Temple's inequality for the quantum Fredrickson–Andersen model on a pentagon

The bonds ⟨ij⟩ are 1–2, 1–5, 2–3, 3–4, 4–5. Each site is 0 or 1 (excited, at energy δ), and at least one is excited. A site flips with amplitude −g times its number of excited neighbours. Enclose the lowest eigenvalue E₀ for
  (a) g = 1; δ = 1
  (b) g = 1; δ = −4

Bounds on energies and overlaps are rounded outwards (lower ones down, upper ones up). Percentages come from the rounded numbers as printed.

(a) No off-diagonal element is positive, so by Perron–Frobenius some ground state is nonnegative and has every symmetry. Up to the site permutations (1 2 3 4 5) and (1 2)(3 5), the amplitudes (with their weights) are ψ₁ on 10000 (5), ψ₂ on 11000 (5), ψ₃ on 10100 (5), ψ₄ on 11100 (5), ψ₅ on 11010 (5), ψ₆ on 11110 (5), ψ₇ on 11111 (1). The weight w counts the configurations that share an amplitude. H is symmetric for the squared norm Σ wψ², and ⟨H⟩ = Σ wψ(Hψ)/Σ wψ². On the amplitudes, H acts as
  (Hψ)₁ = ψ₁ − 2ψ₂
  (Hψ)₂ = −2ψ₁ + 2ψ₂ − 2ψ₄
  (Hψ)₃ = 2ψ₃ − 2ψ₄ − 2ψ₅
  (Hψ)₄ = −2ψ₂ − 2ψ₃ + 3ψ₄ − 2ψ₆
  (Hψ)₅ = −2ψ₃ + 3ψ₅ − 4ψ₆
  (Hψ)₆ = −2ψ₄ − 4ψ₅ + 4ψ₆ − 2ψ₇
  (Hψ)₇ = −10ψ₆ + 5ψ₇

Delete row and column 6. What is left maps (4, 5, 4, 4, 2, 1) to (−6, −6, −4, −6, −2, 5), so none of its levels is below the smallest entry-by-entry ratio of the second vector to the first (Barta). By interlacing, the second level of these equations is at least β = −3/2. Then ⟨(H − E₀)(H − β)⟩ ≥ 0 gives E₀ ≥ ⟨H⟩ − σ²/(β − ⟨H⟩), for a state of variance σ² with ⟨H⟩ < β (Temple), while E₀ ≤ ⟨H⟩.

ψ = (0, 1, 2, 2, 3, 3, 4) has Hψ = (−2, −2, −6, −6, −7, −12, −10), and
  ⟨ψ|ψ⟩ = 5 + 20 + 20 + 45 + 45 + 16 = 151
  ⟨ψ|Hψ⟩ = −10 − 60 − 60 − 105 − 180 − 40 = −455
  ⟨Hψ|Hψ⟩ = 20 + 20 + 180 + 180 + 245 + 720 + 100 = 1465
So ⟨H⟩ = −455/151 ≤ −3.0132 and σ² = 1465/151 − (455/151)² ≈ 0.6223. In terms of the three sums, Temple's bound is (β⟨ψ|Hψ⟩ − ⟨Hψ|Hψ⟩)/(β⟨ψ|ψ⟩ − ⟨ψ|Hψ⟩), so E₀ ≥ [−(3/2)·(−455) − 1465]/[−(3/2)·151 + 455] = −1565/457 ≥ −3.4246.

ψ = (2, 4, 7, 8, 11, 13, 16) has Hψ = (−6, −12, −24, −24, −33, −40, −50), and
  ⟨ψ|ψ⟩ = 20 + 80 + 245 + 320 + 605 + 845 + 256 = 2371
  ⟨ψ|Hψ⟩ = −60 − 240 − 840 − 960 − 1815 − 2600 − 800 = −7315
  ⟨Hψ|Hψ⟩ = 180 + 720 + 2880 + 2880 + 5445 + 8000 + 2500 = 22605
So ⟨H⟩ = −7315/2371 ≤ −3.0851 and σ² = 22605/2371 − (7315/2371)² ≈ 0.0155. Then E₀ ≥ [−(3/2)·(−7315) − 22605]/[−(3/2)·2371 + 7315] ≥ −3.0950. This state's squared overlap with the ground state is at least (β − ⟨H⟩)/(β − E₀) (Eckart), and so by the lower bound at least 0.993.

Hence −3.0950 ≤ E₀ ≤ −3.0851, a gap of 0.24% of the trial energy's depth below the best unsymmetrized configuration (at 1). Numerically (uncertified) E₀ ≈ −3.08769, so the lower bound has 74% of the slack.

(b) Now
  (Hψ)₁ = −4ψ₁ − 2ψ₂
  (Hψ)₂ = −2ψ₁ − 8ψ₂ − 2ψ₄
  (Hψ)₃ = −8ψ₃ − 2ψ₄ − 2ψ₅
  (Hψ)₄ = −2ψ₂ − 2ψ₃ − 12ψ₄ − 2ψ₆
  (Hψ)₅ = −2ψ₃ − 12ψ₅ − 4ψ₆
  (Hψ)₆ = −2ψ₄ − 4ψ₅ − 16ψ₆ − 2ψ₇
  (Hψ)₇ = −10ψ₆ − 20ψ₇

Delete row and column 7. What is left maps (1, 1, 1, 2, 3, 5) to (−6, −14, −18, −38, −58, −96), so β = −58/3.

ψ = (0, 0, 0, 0, 0, 1, 3) has Hψ = (0, 0, 0, −2, −4, −22, −70), and
  ⟨ψ|ψ⟩ = 5 + 9 = 14
  ⟨ψ|Hψ⟩ = −110 − 210 = −320
  ⟨Hψ|Hψ⟩ = 20 + 80 + 2420 + 4900 = 7420
So ⟨H⟩ = −320/14 = −160/7 ≤ −22.8571 and σ² = 7420/14 − (320/14)² ≈ 7.5510. Then E₀ ≥ [−(58/3)·(−320) − 7420]/[−(58/3)·14 + 320] = −25.

ψ = (0, 0, 0, 1, 2, 6, 16) has Hψ = (0, −2, −6, −24, −48, −138, −380), and
  ⟨ψ|ψ⟩ = 5 + 20 + 180 + 256 = 461
  ⟨ψ|Hψ⟩ = −120 − 480 − 4140 − 6080 = −10820
  ⟨Hψ|Hψ⟩ = 20 + 180 + 2880 + 11520 + 95220 + 144400 = 254220
So ⟨H⟩ = −10820/461 ≤ −23.4707 and σ² = 254220/461 − (10820/461)² ≈ 0.5789. Then E₀ ≥ [−(58/3)·(−10820) − 254220]/[−(58/3)·461 + 10820] ≥ −23.6107. This state's squared overlap with the ground state is at least 0.967.

Hence −23.6107 ≤ E₀ ≤ −23.4707, a gap of 4.0% of the trial energy's depth below the best unsymmetrized configuration (at −20). Numerically E₀ ≈ −23.5130, so the lower bound has 70% of the slack.